Weighted clusters for the SU(4) Heisenberg model on a 1/4-depleted triangular lattice, J = (1, 0.5, 0.3, 0.8)

SU(4) spins, each with four colours, sit on an infinite triangular lattice with 1/4 of its sites removed. Its 2D cell has six sites (A1, A2, B1, B2, C1, C2), and C1(1,0) is C1 shifted by (1,0) cells. Each cell's 13 bonds form four symmetry classes:
class 1, J₁ = 1: A1–A2 (making dimers)
class 2, J₂ = 0.5: B1–C1(1,0), B1–C2, B2–C1, B2–C2(0,−1) (making chains)
class 3, J₃ = 0.3: A1–B1, A1–B2, A2–B1, A2–B2 (making squares)
class 4, J₄ = 0.8: A1–C1, A1–C2, A2–C1(1,0), A2–C2(0,−1) (making chains)
H = Σ J Pᵢⱼ counts each bond once. Pᵢⱼ swaps two sites' colours. Bound the ground-state energy per site, e.

Bounds are rounded outwards (lower ones down, upper ones up). Unless stated otherwise, gaps and percentages come from the printed numbers.

Let p₁, p₂, p₃, p₄ be the means of ⟨P⟩ over each class. Then e = (1/6)p₁ + (1/3)p₂ + 0.2 p₃ + (8/15)p₄. The contents of Young diagrams with at most four rows show p₁ ≥ −1 on a bond, 2p₂ + 2p₄ ≥ −3 on a four-arm star (C1, A1, B2, A2(−1,0), B1(−1,0)) and p₁ + 2p₃ + 2p₄ ≥ −3 on a five-arm star (A1, A2, B1, B2, C1, C2). Multiplying by 1/15, 1/6 and 0.1 and summing gives e ≥ −0.8667.

Any state bounds e from above. These repeat a unit along the given cell vectors, perhaps with commuting or disjoint gates on top, so that interval arithmetic can evaluate them on the infinite lattice.
optimized unit | repeated by | e ≤
six unentangled spins | (1,0) (0,1) | 10⁻⁶
three 8-site clusters | (2,2) (1,−1) | −0.5131
three 8-site clusters joined by seven 2-site gates | (2,2) (1,−1) | −0.5274

For Anderson's cluster bound, spread one cell's total couplings, 1 for p₁, 2 for p₂, 1.2 for p₃ and 3.2 for p₄, over the matching terms in a cluster, to make an operator W. Averaged over its symmetry copies, ⟨W⟩ = 6e in the ground state, so e ≥ λ/6 for its lowest eigenvalue λ. The weights can be tuned, and other terms added with weights that cancel over equivalent places, since neither changes that average. These are four of 28 clusters tried with tuned weights, each the best trade-off of bound and simplicity in its size range, except III, picked as a weaker contrast:
I, a triangle with three of its six neighbours: A1, B2, C1, A2, C2(0,−1), C2
II, a triangle with five of its six neighbours: A1, B2, C1, A2, B1, C2, C2(0,−1), A2(−1,0)
III, a class-1 bond with its six neighbours: A1, A2, B1, B2, C1, C2, C1(1,0), C2(0,−1)
IV, a triangle with its six neighbours and one further site: A1, B2, C1, A2, B1, C2, C2(0,−1), B1(−1,0), A2(−1,0), C1(1,0)

The table has certified lower bounds on e, with the number of free weights in brackets. The gap is from a row's best bound to the best trial state's energy, relative to 0.8357, that state's depth below the infinite-temperature energy 37/120.
cluster | sites | bonds by class | equal weights | tuned weights | added pair terms | added three-site terms | gap | seconds
I | 6 | 1+2+2+3 | −0.8668 | −0.8451 (4) | −0.8434 (6) | −0.8434 (12) | 38% | 0.3
II | 8 | 1+3+4+4 | −0.8661 | −0.7731 (8) | −0.7604 (12) | −0.7537 (30) | 27% | 1
III | 8 | 1+4+4+4 | −0.8257 | none free | none free | none free | 36% | 0.2
IV | 10 | 1+5+5+5 | −0.7794 | −0.7140 (12) | −0.7047 (22) | not run | 21% | 8
On IV, tuned weights close 26% of the gap from −0.7794 and added pair terms 3.7%.

Number the sites of IV from 1 to 10. Each row's terms share its weight evenly.
for | terms | equal weight | mean in a ground state of that W | tuned weight
p₁ | 1–4 | 1 | −0.395 | 1
p₂ | 2–3 | 0.4 | −0.273 | 0.73
p₂ | 2–7 | 0.4 | −0.857 | 0.5
p₂ | 3–8 | 0.4 | −0.836 | 0.62
p₂ | 5–6 | 0.4 | −0.789 | 0.02
p₂ | 5–10 | 0.4 | −0.615 | 0.13
p₃ | 1–2 | 0.24 | −0.240 | 0.54
p₃ | 1–5 | 0.24 | −0.475 | 0.45
p₃ | 2–4 | 0.24 | −0.615 | 0.22
p₃ | 4–5 | 0.24 | −0.276 | 0.05
p₃ | 8–9 | 0.24 | −0.994 | −0.06
p₄ | 1–3 | 0.64 | −0.403 | 1.33
p₄ | 1–6 | 0.64 | −0.772 | 0.68
p₄ | 3–9 | 0.64 | −0.891 | 0.62
p₄ | 4–7 | 0.64 | −0.831 | 0.3
p₄ | 4–10 | 0.64 | −0.712 | 0.27
Equal weights let p₄ be −0.891 on 3–9 but −0.403 on the equivalent 1–3. Tuning gives these two terms the weights 0.62 and 1.3, and both means become −0.614 in a mixture of the tuned W's lowest states. For the Young diagrams [4,2,2,2], [3,3,2,2], [4,3,2,1], [3,3,3,1], [5,2,2,1], W's lowest levels are −4.2853, −4.2832, −4.1950, −4.1928, −4.0997, and no other sector goes below the least of them. With these rounded weights, interval Cholesky factorization proves W ≥ −4.2854, so e ≥ −0.7143. The table's −0.7140 comes from a separate certificate, with the weights tuned to seven decimals.

That optimum still tells apart operators that the lattice makes equivalent. Added terms equalize the sets (a), (b) and (c) in turn, each the best of up to four tried, using five of the ten further free weights.
set | added terms | mean just before its turn | weight
(a) | P on 3–6 | 0.033 | 0.088
(a) | P on 7–10 | −0.828 | −0.088
(b) | P on 1–8 | 0.209 | 0.069
(b) | P on 2–9 | 0.028 | −0.069
(c) | P on 1–7 | 0.269 | 0.029
(c) | P on 1–10 | 0.288 | 0.029
(c) | P on 3–4 | 0.299 | 0.019
(c) | P on 4–6 | 0.154 | −0.077
The 16 earlier weights are now 1, 0.833, 0.488, 0.5, 0.058, 0.121, 0.459, 0.424, 0.264, 0.09, −0.037, 1.178, 0.665, 0.669, 0.346, 0.342. With this rounding, W ≥ −4.2336, so e ≥ −0.7056, a gain of 0.0087. With unrounded weights, the three steps bring 80%, 10% and 10% of the gain. The table's −0.7047 comes from a separate certificate, with all 22 free weights tuned to seven decimals.

The best lower bound is the table's entry for IV with added pair terms, whose certificate isn't printed. So −0.7047 ≤ e ≤ −0.5274, which is 0.5274 to 0.7047 below the unentangled state's 0.
uncertified mean | optimum of cluster IV | best trial state | difference × coefficient in e
p₁ | −0.5401 | −0.7105 | −0.0284
p₂ | −0.6339 | −0.4619 | 0.0573
p₃ | −0.4496 | −0.3911 | 0.0117
p₄ | −0.5877 | −0.3316 | 0.1366
The last column adds up to 0.1772, which differs from cluster IV's gap of 0.1773 owing to rounding.

Retuning cluster II, without added terms, at other values of J₄ gives these bounds, beside its uncertified means:
J₄ | e ≥ | p₁ | p₂ | p₃ | p₄
0.2 | −0.5738 | −0.99 | −0.95 | −0.42 | −0.07
0.4 | −0.6098 | −0.76 | −0.81 | −0.43 | −0.48
0.6 | −0.6851 | −0.59 | −0.76 | −0.42 | −0.62
1 | −0.8698 | −0.36 | −0.72 | −0.35 | −0.75
1.2 | −0.9726 | −0.28 | −0.70 | −0.31 | −0.79
1.6 | −1.1890 | −0.19 | −0.67 | −0.25 | −0.83
Used as a trial state at another J₄, the original ground state has energy e + ((2/3)p₄)(J₄ − 0.8), which can't be below that row's bound. Since e ≤ −0.5274, J₄ = 0.2 gives p₄ ≤ (−0.5738 + 0.5274)/(−0.4) ≤ 0.116.